Order of two Bloch levels at Γ in a rectangular lattice with plane group pg

A particle in the infinite continuum has H = −∇² + V, with

V = 0.4 C₁ − 0.5 C₂ − 0.2 C₃
C₁ = cos x
C₂ = sin x sin y
C₃ = sin 2y

The coordinates are the phases bᵢ·r of the cell's reciprocal basis, so ∇² = ∂x² + 1.5∂y², with energies in units of ħ²b₁²/2m. Reciprocal vectors G = (h, j) have integer entries, and |G|² = h² + 1.5j².

At Bloch vector k = (0, 0), sector A is odd under (x, y) → (−x, y + π). Sector B is even under (−x, y + π). Bound their lowest levels, E_A and E_B, and Δ = E_B − E_A.

Bounds are rounded outwards (lower ones down, upper ones up). Percentages and bounds on Δ come from the printed numbers.

Term by term V ≥ −(0.4×1 + 0.5×1 + 0.2×1) = −1.1, and subdividing the cell proves V ≥ v = −0.763.

Sector A has symmetrized waves of kinetic energy 1, 1.5, 1.5, …, of which nine are needed.

function | kinetic energy t | mean square
f₁ = sin x | 1 | 1/2
f₂ = cos y | 1.5 | 1/2
f₃ = sin y | 1.5 | 1/2
f₄ = cos x sin y | 2.5 | 1/4
f₅ = sin 2x | 4 | 1/2
f₆ = cos 2x sin y | 5.5 | 1/4
f₇ = sin x sin 2y | 7 | 1/4
f₈ = sin x cos 2y | 7 | 1/4
f₉ = cos 3y | 13.5 | 1/2

C₁f₁ = (1/2) f₅
C₂f₁ = (1/2) f₃ − (1/2) f₆
C₃f₁ = f₇
Vf₁ = −0.25 f₃ + 0.2 f₅ + 0.25 f₆ − 0.2 f₇
C₁f₃ = f₄
C₂f₃ = (1/2) f₁ − (1/2) f₈
C₃f₃ = (1/2) f₂ − (1/2) f₉
Vf₃ = −0.25 f₁ − 0.1 f₂ + 0.4 f₄ + 0.25 f₈ + 0.1 f₉

So f₁ has energy θ = 1, and squared couplings (after normalization) w₃ = 0.25² = 0.0625, w₅ = 0.2² = 0.04, w₆ = 0.25²/2 = 0.03125 and w₇ = 0.2²/2 = 0.02. Orthogonal to f₁ and f₃, H ≥ t + v ≥ 1.5 − 0.763 = 0.737. So E = 0.715 is a lower bound if the Schur complement of H − E on f₁ and f₃ is nonnegative. Each other function lowers that by at most the product of its couplings over t + v − E, which leaves 1/2 × [[a, b], [b, c]], with
a = 0.285 − 0.04/2.522 − 0.03125/4.022 − 0.02/5.522 ≥ 0.2577
c = 0.785 − 0.01/0.022 − 0.08/1.022 − 0.03125/5.522 − 0.01/12.022 ≥ 0.2456
b = −0.25
As a > 0 and ac ≥ b², E_A ≥ 0.715. From above, f₁ + u f₃ has energy (1 − 0.5 u + 1.5 u²)/(1 + u²), and u = 0.41 gives E_A ≤ 0.897.

Sector B starts at t = 0, 1, 2.5, …, of which seven are needed.

function | t | mean square
g₁ = 1 | 0 | 1
g₂ = cos x | 1 | 1/2
g₃ = sin x sin y | 2.5 | 1/4
g₄ = cos 2x | 4 | 1/2
g₅ = sin 2x sin y | 5.5 | 1/4
g₆ = sin 2y | 6 | 1/2
g₇ = cos x sin 2y | 7 | 1/4

C₁g₁ = g₂
C₂g₁ = g₃
C₃g₁ = g₆
Vg₁ = 0.4 g₂ − 0.5 g₃ − 0.2 g₆
C₁g₂ = (1/2) g₁ + (1/2) g₄
C₂g₂ = (1/2) g₅
C₃g₂ = g₇
Vg₂ = 0.2 g₁ + 0.2 g₄ − 0.25 g₅ − 0.2 g₇

Here θ = 0, and w₂ = 0.4²/2 = 0.08, w₃ = 0.5²/4 = 0.0625 and w₆ = 0.2²/2 = 0.02. Keeping g₁ and g₂, with E = −0.112 below 2.5 − 0.763:
a = 0.112 − 0.0625/1.849 − 0.02/5.349 ≥ 0.0744
c = 0.556 − 0.02/3.349 − 0.015625/4.849 − 0.01/6.349 ≥ 0.5452
b = 0.2
As a > 0 and ac ≥ b², E_B ≥ −0.112. From above, g₁ + u g₂ has energy (0.4 u + 0.5 u²)/(1 + 0.5 u²), and u = −0.37 gives E_B ≤ −0.074.

So far −1.009 ≤ Δ ≤ −0.789, which already puts B lower. Now let P project on a sector's n functions of least kinetic energy, listed above or not. Ritz's upper bound ignores the rest. Schur's lower bound keeps the couplings to them, but lowers V to −0.763 among them. Aronszajn's lowers W = V + 0.763 ≥ 0 to WP(PWP)⁻¹PW, and also bounds the second level, which Temple's inequality needs.

sector | n | Ritz (upper) | Schur | Aronszajn | Temple | (upper − best lower)/splitting | time
A | 1 | 1.00 | 0.57 | 0.64 | no bound | 37% | 4 ms
A | 3 | 0.894 | 0.853 | 0.857 | 0.654 | 3.8% | 3 ms
A | 8 | 0.8689 | 0.8638 | 0.8640 | 0.8133 | 0.51% | 4 ms
A | 19 | 0.8644609 | 0.8644569 | 0.8644570 | 0.8643391 | 0.00040% | 4 ms
B | 1 | 0.00 | −0.22 | −0.18 | −0.35 | 19% | 4 ms
B | 4 | −0.0970 | −0.1020 | −0.1019 | −0.1194 | 0.51% | 4 ms
B | 9 | −0.10112 | −0.10144 | −0.10143 | −0.10295 | 0.032% | 4 ms
B | 20 | −0.10140327 | −0.10140378 | −0.10140377 | −0.10141200 | 5.2×10⁻⁵% | 5 ms

Hence −0.96586467 ≤ Δ ≤ −0.96586027, and B is lower. Among all the levels at this k (uncertified), E_A is band 2 and E_B is band 1.

First-order perturbation theory gives Δ = −1. Second order gives 1 − 0.0625/0.5 − 0.04/3 − 0.03125/4.5 − 0.02/6 ≈ 0.85139 for A, which is provably too low, by about 1.4% of |Δ|. For B it gives 0 − 0.08/1 − 0.0625/2.5 − 0.02/6 ≈ −0.10833, which is provably too low, by about 0.72% of |Δ|.

Against E_B ≈ −0.1014038 (from a more precise calculation), at n = 9 the Ritz value, −0.1011275, is 0.0002763 too high and the Schur bound, −0.1014355, is 0.0000317 too low. The omitted part of the state has mean kinetic energy 7.3 and mean potential −0.01 (uncertified), where the bound assumes −0.763. Giving every omitted function the least of their kinetic energies, 7, makes the Schur bound −0.1014594, which multiplies its error by 1.8. Using the floor −1.1 instead makes the Schur bound −0.1014522, which multiplies its error by 1.5.